Bose–Hubbard model on the fluorite lattice at filling 3/4

Each site of the infinite fluorite lattice (fcc A sites, bonded to B sites in all the tetrahedral holes) holds any number of bosons, n = b†b. An A site (1/3 of all) has 8 neighbours, and a B site has 4 neighbours.
H = −Σ_⟨ij⟩ K_ij + Σ u_i, with K_ij = b_i†b_j + h.c. and u = 10n(n − 1).
Bound e, the lowest energy per site at mean density ⟨n⟩ = 3/4.

Bounds and percentage ranges are rounded outwards (lower ends down, upper ends up). Gaps and other percentages come from the printed numbers.

Anderson's bound writes H as a sum of overlapping cluster Hamiltonians h, each at least its lowest level. A chemical potential handles the density: replacing u by v = u − 0.44n shifts e by −0.33. Each h conserves N = Σ n, so small N can be diagonalized (levels at or near the minimum are rounded down, to certified floors). For the tail of large N, h is bounded by a sum of one-site floors, since ±K_ij ≤ n_i + n_j.
A bond, from A to B, has h = −K₁₂ + (1/8)v₁ + ¼v₂. On |0, 2⟩, |1, 1⟩, |2, 0⟩ it is [4.78, −√2, 0; −√2, −0.165, −√2; 0, −√2, 2.39]. For N = 0…2 the lowest levels are 0, −1.0829, −1.0822. For whole n the floor is 1.25n² − 2.305n ≥ 2n − 3.61 on A and 2.5n² − 3.61n ≥ 2n − 3.11 on B, so h ≥ 2N − 6.72, which is at least −0.72 from N = 3 on. So e ≥ 0.33 + 8/3 × (−1.0829) ≥ −2.558.

For the star of bonds around an A site, let h be u − 0.99n at the centre, plus the mean of 2u − 1.98n − 8K over its 8 neighbours. For N = 0…12 the lowest levels are 0, −3.471, −5.146, −6.351, −7.229, −7.821, −8.1332, −8.1338, −7.74, −6.7, −4.159, −0.917, 2.83. For whole n the floor is 10n² − 18.99n ≥ 3n − 11.99 on the centre and 2.5n² − 3.7475n ≥ 3n − 4.2475 on each of 8 tips, so h ≥ 3N − 45.97, which is at least −6.97 from N = 13 on. The stars add up to H with u replaced by u − 0.99n, so e ≥ 0.7425 + 1/3 × (−8.1338) ≥ −1.969.

Trial states bound e from above. The best Gutzwiller product of one-site states that was found has probabilities P(0), P(1), … ≈ 0.295, 0.638, 0.066, 0.001, <0.001, … with |⟨b⟩| = 0.74 on A, and 0.290, 0.682, 0.028, <0.001, … with |⟨b⟩| = 0.64 on B. From its unrounded amplitudes, on-site energy 0.848 and hopping −2.543 give e ≤ −1.695. Products of clusters of 2 and 1 sites, holding 1/8 of the bonds, give −1.707. Those of 4 sites, holding 5/16 of the bonds, give −1.726.

In the table, a cluster's bonds first have equal weights within a class, each with its share of its ends. Then each u, n and bond gets its own weight. The chemical potential is optimized for every entry. Sectors up to the listed N (lower for a row's smaller clusters) are certified one by one, on symmetric states, which hold the lowest level by Perron–Frobenius. A double star is a bond and every bond that touches it. Gaps from the reweighted bounds to −1.726 are relative to T = 2.56, the size of the hopping energy in the cluster product.
clusters | sites | N ≤ | states in the largest sector | e ≥ (equal) | e ≥ (reweighted) | gap | seconds
bonds | 2 | 24 | 25 | −2.557 | −2.557 | 32% | 0.1
4-rings | 4 | 7 | 40 | −2.309 | −2.309 | 23% | 0.08
two 4-rings on one bond | 6 | 10 | 1547 | −2.117 | −2.101 | 15% | 0.7
stars | 9, 5 | 14 | 463 | −2.028 | −1.969 | 9.5% | 0.5
double stars | 12 | 22 | 215106 | −1.976 | −1.941 | 8.4% | 230

Once averaged over the lattice's symmetries, a state has the same ⟨n⟩, ⟨u⟩ and ⟨K⟩ throughout each class, and reweighting exploits that. The optimum of the equally weighted double stars has these uncertified averages:
part | averages | its best share of the class's u or K
α: 1 B site of degree 4 | ⟨n⟩ = 0.74, ⟨u⟩ = 0.52 | 0.31
β: 1 A site of degree 8 | ⟨n⟩ = 0.78, ⟨u⟩ = 1.36 | 0.91
γ: 7 B sites of degree 1 | ⟨n⟩ = 0.74, ⟨u⟩ = 0.48 | 0.69
δ: 3 A sites of degree 1 | ⟨n⟩ = 0.78, ⟨u⟩ = 1.08 | 0.09
1 bond α–β | ⟨K⟩ = 0.87 | 0.18
7 bonds β–γ | ⟨K⟩ = 1.03 | 0.71
3 bonds α–δ | ⟨K⟩ = 1.06 | 0.11
After reweighting, ⟨u⟩ = 0.50 on B sites, ⟨u⟩ = 1.31 on A sites and ⟨K⟩ = 1.02 on bonds. Leaving the weights of n, of u or of the bonds unoptimized gives −1.943, −1.958 or −1.973. With all weights free, also making equivalent sites agree on every P(n) up to n = 4 adds nothing visible. At the reweighted optimum (−1.941) the 12-site cluster has N = 9. Thus −1.941 ≤ e ≤ −1.726, and the Gutzwiller bound is too high by 1.2% to 9.7% of T.

With the hopping scaled by s, using reweighted stars:
s | e ≥ | Gutzwiller e ≤ | its largest |⟨b⟩|
1/4 | −0.347 | −0.285 | 0.52
1/2 | −0.791 | −0.648 | 0.60
3/4 | −1.332 | −1.114 | 0.67
5/4 | −2.695 | −2.378 | 0.79
3/2 | −3.490 | −3.138 | 0.83
2 | −5.223 | −4.815 | 0.88
As e is concave in s, the true hopping energy at s = 1 is at least (−5.223 + 1.726)/1 = −3.497 and at most (−1.726 + 0.791)/0.5 = −1.87.